3-state Potts model on the quartz net, with J₁, J₂, J₃, J₄ and J₄′

The infinite quartz net has sites (1,0,0), (0,1,1), (1,1,2), repeated with periods (2,0,0), (0,2,0) and (0,0,3), with metric R² = 2x² + 2xy + 2y² + z². Each site has one of 3 colours s, and H = Σ J δ(sᵢ, sⱼ), counting each pair once, with couplings labelled by symmetry class.

class | R² | example | pairs per site
1 | 3 | (1,0,0) to (0,1,1) | 2
2 | 6 | (1,0,0) to (1,1,2) | 2
3 | 7 | (−1,0,0) to (0,1,1) | 2
4 | 8 | (1,0,0) to (1,2,0), ends share 1 class-1 neighbour | 2
4′ | 8 | (−1,0,0) to (1,0,0), ends share no class-1 neighbours | 1

Bound the ground-state energy per site, E₀, for (J₁, J₂, J₃, J₄, J₄′) = (8, 2, 6, 3, 2), (3, −3, 2, −1, 3) and (4, −1, 4, 2, −3).

With spatial averages P = ⟨δ(sᵢ, sⱼ)⟩, the energy per site is E = 2J₁P₁ + 2J₂P₂ + 2J₃P₃ + 2J₄P₄ + J₄′P₄′. An inequality that holds in every state of a small cluster can be averaged over all the cluster's symmetry images. That makes it a linear constraint on these moments in any configuration, periodic or not. Below, a, b, c, … are the values on a cluster's sites, in order, and brackets give the classes of their pairs. Each step adds a constraint that the last optimum violates, and minimizes E again. The steps were picked from a wider search, with the final certificate known.

For (8, 2, 6, 3, 2), E = 16P₁ + 4P₂ + 12P₃ + 6P₄ + 2P₄′. Term by term, E ≥ 0 at the moments (P₁, P₂, P₃, P₄, P₄′) = (0, 0, 0, 0, 0).
On the tetrahedron a (1,1,−1), b (1,0,0), c (1,2,0), d (0,1,1) [ab, ac, bd in class 1; ad in 2; cd in 3; bc in 4], unit weights give ⟨Σ N²⟩ = 4 + 6P₁ + 2P₂ + 2P₃ + 2P₄ ≥ 4+1+1, or L₁ = −1 + 3P₁ + P₂ + P₃ + P₄ ≥ 0. Here N is the total weight of the sites of one colour, and 3 integers with a given sum have the least Σ N² when as equal as possible. It was −1 at the last optimum; now linear programming gives E ≥ 4 at (0, 1, 0, 0, 0).
On the tetrahedron a (−1,0,0), b (1,0,0), c (0,−1,1), d (0,1,1) [ac, bd in 1; ad, bc in 3; ab, cd in 4′], unit weights give ⟨Σ N²⟩ = 4 + 4P₁ + 4P₃ + 4P₄′ ≥ 4+1+1, or L₂ = −1 + 2P₁ + 2P₃ + 2P₄′ ≥ 0. It was −1; now E ≥ 5 at (0, 1, 0, 0, 1/2).
On the tetrahedron a (1,0,0), b (1,2,0), c (0,1,1), d (2,1,1) [ac, bd in 1; ad, bc in 3; ab, cd in 4], unit weights give ⟨Σ N²⟩ = 4 + 4P₁ + 4P₃ + 4P₄ ≥ 4+1+1, or L₃ = −1 + 2P₁ + 2P₃ + 2P₄ ≥ 0. It was −1; now E ≥ 6 at (0, 1/2, 0, 1/2, 1/2).
On a (1,0,0), b (1,2,0), c (0,1,1), d (2,1,1), e (1,1,2), with [ab] for δ(a, b), add these lines, whose means follow the arrows:
  2([ac] + [bd] + [ce] + [de]) → 8P₁
  [ae] + [be] → 2P₂
  2([ad] + [bc]) → 4P₃
  2[cd] + [ab] → 3P₄
Over 3⁵ states the least sum is 3, so L₄ = −3 + 8P₁ + 2P₂ + 4P₃ + 3P₄ ≥ 0. It was −1/2; now E ≥ 32/5 at (3/10, 0, 0, 1/5, 1/5).
On the tetrahedron a (−1,1,−1), b (−1,0,0), c (1,0,0), d (0,1,1) [ab, cd in 1; ad in 2; ac, bd in 3; bc in 4′], unit weights give ⟨Σ N²⟩ = 4 + 4P₁ + 2P₂ + 4P₃ + 2P₄′ ≥ 4+1+1, or L₅ = −1 + 2P₁ + P₂ + 2P₃ + P₄′ ≥ 0. It was −1/5; now E ≥ 20/3 at (1/6, 1/3, 0, 1/3, 1/3).
The certificate is E − 20/3 = (1/3)L₂ + L₃ + (4/3)L₄ + (4/3)L₅ + (4/3)P₃, in which no term is negative. From above, a search of periodic cells suggests colour 1 where 2x − 2y + 3z ≡ 0, 1 mod 6; colour 2 for 3, 5; otherwise colour 3 (18-site cell). Per cell 6 of 36, 12 of 36, 0 of 36, 12 of 36 and 6 of 18 pairs are alike, which matches the optimum, so E₀ = 20/3.
Relative to the ordering energy (a uniformly random configuration’s energy minus this one’s), 40/3 − 20/3 = 20/3, the gap went 100%, 40%, 25%, 10%, 4.0%, 0, and dropping one constraint reopens it to 2.5% (L₂), 5.0% (L₃), 10% (L₄) or 4.0% (L₅). For general couplings the multipliers are (4J₁ − 10J₂ − 4J₄ + J₄′)/6 on L₂, (2J₂ + 4J₄ + J₄′ − 2J₁)/2 on L₃, (2J₁ − 2J₂ − 2J₄ − J₄′)/3 on L₄, (10J₂ + 4J₄ + 2J₄′ − 4J₁)/3 on L₅ and (2J₁ − 8J₂ + 6J₃ − 8J₄ − 4J₄′)/3 on P₃. Varying J₄ alone, the proof holds for 5/2 ≤ J₄ ≤ 7/2.

For (3, −3, 2, −1, 3), E = 6P₁ − 6P₂ + 4P₃ − 2P₄ + 3P₄′. With L₁ to L₅, E ≥ −13/2 at (0, 1, 0, 1, 1/2).
On (1,0,0), (3,0,0), (1,2,0) [ac, bc in 4; ab in 4′], weights 1, 1, −1 give ⟨Σ N²⟩ = 3 − 4P₄ + 2P₄′ ≥ 1, or L₆ = 1 − 2P₄ + P₄′ ≥ 0. It was −1/2; now E ≥ −6 at (0, 1, 0, 3/4, 1/2).
On (1,0,0), (1,2,0), (1,1,2) [ac, bc in 2; ab in 4], weights 1, 1, −1 give ⟨Σ N²⟩ = 3 − 4P₂ + 2P₄ ≥ 1, or L₇ = 1 − 2P₂ + P₄ ≥ 0. It was −1/4; now E ≥ −21/4 at (0, 7/8, 0, 3/4, 1/2).
The certificate is E + 21/4 = (1/4)L₂ + (5/2)L₆ + 3L₇ + (11/2)P₁ + (7/2)P₃. Take colour 1 at (1,1,−4), (1,3,−4), (0,1,−2), (2,3,−2), (1,0,0), (3,2,0), (1,1,2), (3,1,2), (0,1,4), (2,1,4), (1,0,6), (1,2,6); colour 2 at (3,1,−4), (3,3,−4), (2,1,−2), (0,3,−2), (3,0,0), (1,2,0), (1,3,2), (3,3,2), (0,3,4), (2,3,4), (3,0,6), (3,2,6); otherwise colour 3, with periods (4,0,0), (0,4,0), (0,0,12) (48-site cell). Per cell 0 of 96, 84 of 96, 0 of 96, 72 of 96 and 24 of 48 pairs are alike, which matches the optimum, so E₀ = −21/4.
Relative to the ordering energy, 5/3 + 21/4 = 83/12, the gap went 18%, 11%, 0, and dropping one constraint reopens it to 2.2% (L₂), 18% (L₆) or 11% (L₇). For general couplings the multipliers are (J₂ + 2J₄ + 2J₄′)/4 on L₂, (−J₂ − 2J₄)/2 on L₆, −J₂ on L₇, (4J₁ − J₂ − 2J₄ − 2J₄′)/2 on P₁ and (4J₃ − J₂ − 2J₄ − 2J₄′)/2 on P₃. Varying J₄ alone, the proof holds for −3/2 ≤ J₄ ≤ 3/2. Below −3/2 the structure is beaten by colour 1 where z ≡ 0 mod 2; otherwise colour 2 (6-site cell), with moments (0, 1, 0, 1, 1).

For (4, −1, 4, 2, −3), E = 8P₁ − 2P₂ + 8P₃ + 4P₄ − 3P₄′. With L₁ to L₇, E ≥ −5/2 at (0, 3/4, 0, 1/2, 1).
The certificate is E + 5/2 = (3/2)L₃ + L₇ + 5P₁ + 5P₃ + 3(1 − P₄′). Take colour 1 at (1,0,0), (3,0,0), (1,1,2), (3,3,2), (0,1,4), (0,3,4); colour 2 at (1,2,0), (3,2,0), (3,1,2), (1,3,2), (2,1,4), (2,3,4); otherwise colour 3, with periods (4,0,0), (0,4,0), (0,0,6) (24-site cell). Per cell 0 of 48, 36 of 48, 0 of 48, 24 of 48 and 24 of 24 pairs are alike, which matches the optimum, so E₀ = −5/2.
Relative to the ordering energy, 5 + 5/2 = 15/2, dropping one constraint reopens the gap to 6.7% (L₇). Dropping just L₃ costs nothing. As P₄ = 1/2 + (1/2)L₃ − P₁ − P₃, any configuration within ε of E₀ has 1/2 − (1/5)ε ≤ P₄ ≤ 1/2 + (1/3)ε.

The searches whose results were kept took 0.4 s.